A renormalized lower bound for the cluster chain in a field

Each site n ∈ ℤ has a spin ½, with Pauli matrices Xₙ, Yₙ, Zₙ, and

H = Σₙ [−XₙZₙ₊₁Xₙ₊₂ − 0.25 Zₙ].

Bound the ground-state energy per site, e, by consistent marginals that a matrix-product tensor compresses.

Bounds are rounded outwards (lower ones down, upper ones up). Gaps come from the printed numbers.

Take the matrix-product state with A(↑) = [[3, 0], [0, −3]] and A(↓) = [[−2, 2], [−2, −2]]. On the entries 11, 12, 22 of a symmetric M, its transfer map M → ΣAMAᵀ is [[13, −8, 4], [4, −9, −4], [4, 8, 13]], with leading eigenvalue 17. Contracting with the fixed point [[0.500, 0], [0, 0.500]] (shown rounded) on both sides gives ⟨XₙZₙ₊₁Xₙ₊₂⟩ = 0.9965 and ⟨Zₙ⟩ = 0.0588, so e ≤ −1.0112. Bond dimension χ = 16 gives e ≤ −1.015687. The best product state found has −0.632813, which puts the correlation energy at about 0.382874. Gaps to −1.015687, in brackets below, are fractions of that.

Minimizing the energy over density matrices of a window whose left and right marginals agree gives e ≥ −1.031 on 3 sites (4.0%), −1.031 on 4 (4.0%), −1.0176 on 5 (0.50%), −1.0176 on 6 (0.50%), −1.01599 on 7 (0.079%) and −1.01599 on 8 (0.079%), the last in 9 s.

Beyond six sites, keep only ω = (1⊗W⊗1)ρ(1⊗W⊗1)ᵀ, of side 4χ², where W sends the inner spins to the product of their matrices: ↑↑ → [[9, 0], [0, 9]], ↑↓ → [[−6, 6], [6, 6]], ↓↑ → [[−6, −6], [−6, 6]], ↓↓ → [[0, −8], [8, 0]], and so on. If R and L multiply in one more spin's matrix on the right and on the left, the next length's ω′ ⪰ 0 has tr_right ω′ = (1⊗R)ω(1⊗R)ᵀ and tr_left ω′ = (L⊗1)ω(L⊗1)ᵀ. The state is also averaged over the rotation by π about z, which the six-site ρ must respect. The true state meets all these conditions whatever the tensor, so each entry below is a lower bound on e. A column ends when it stalls, closes the gap or grows costly.

sites | side of ρ | the tensor above | a χ = 3 tensor with energy −1.015630 | a χ = 4 tensor with energy −1.015649
8 | 256 | −1.01599 (0.079%), 0.09 s | −1.01599 (0.079%), 0.4 s | −1.01599 (0.079%), 2 s
12 | 4096 | −1.015751 (0.017%), 0.1 s | −1.015724 (0.0097%), 2 s | −1.015699 (0.0031%), 9 s
16 | 65536 | −1.015747 (0.016%), 0.2 s | −1.015718 (0.0081%), 3 s | −1.015690 (0.00078%), 24 s
24 | 2²⁴ | −1.015747 (0.016%), 0.5 s | −1.015718 (0.0081%), 4 s | −1.015690 (0.00078%), 41 s

Compression leaves a gap of 0.000003 at best in this table, 101 times smaller than the 0.000303 of eight full sites. A random χ = 2 tensor gives −1.01580 (0.030%) on 12 sites. Altogether −1.015690 ≤ e ≤ −1.015687. The lower bound comes from the table's entry for 16 sites and χ = 4, and the upper from the state with χ = 16, by separate certificates that are not printed.

uncertified mean | optimum on 16 sites, χ = 4 | a trial state of large χ
XₙZₙ₊₁Xₙ₊₂ | 0.9842 | 0.9842
Zₙ | 0.1261 | 0.1260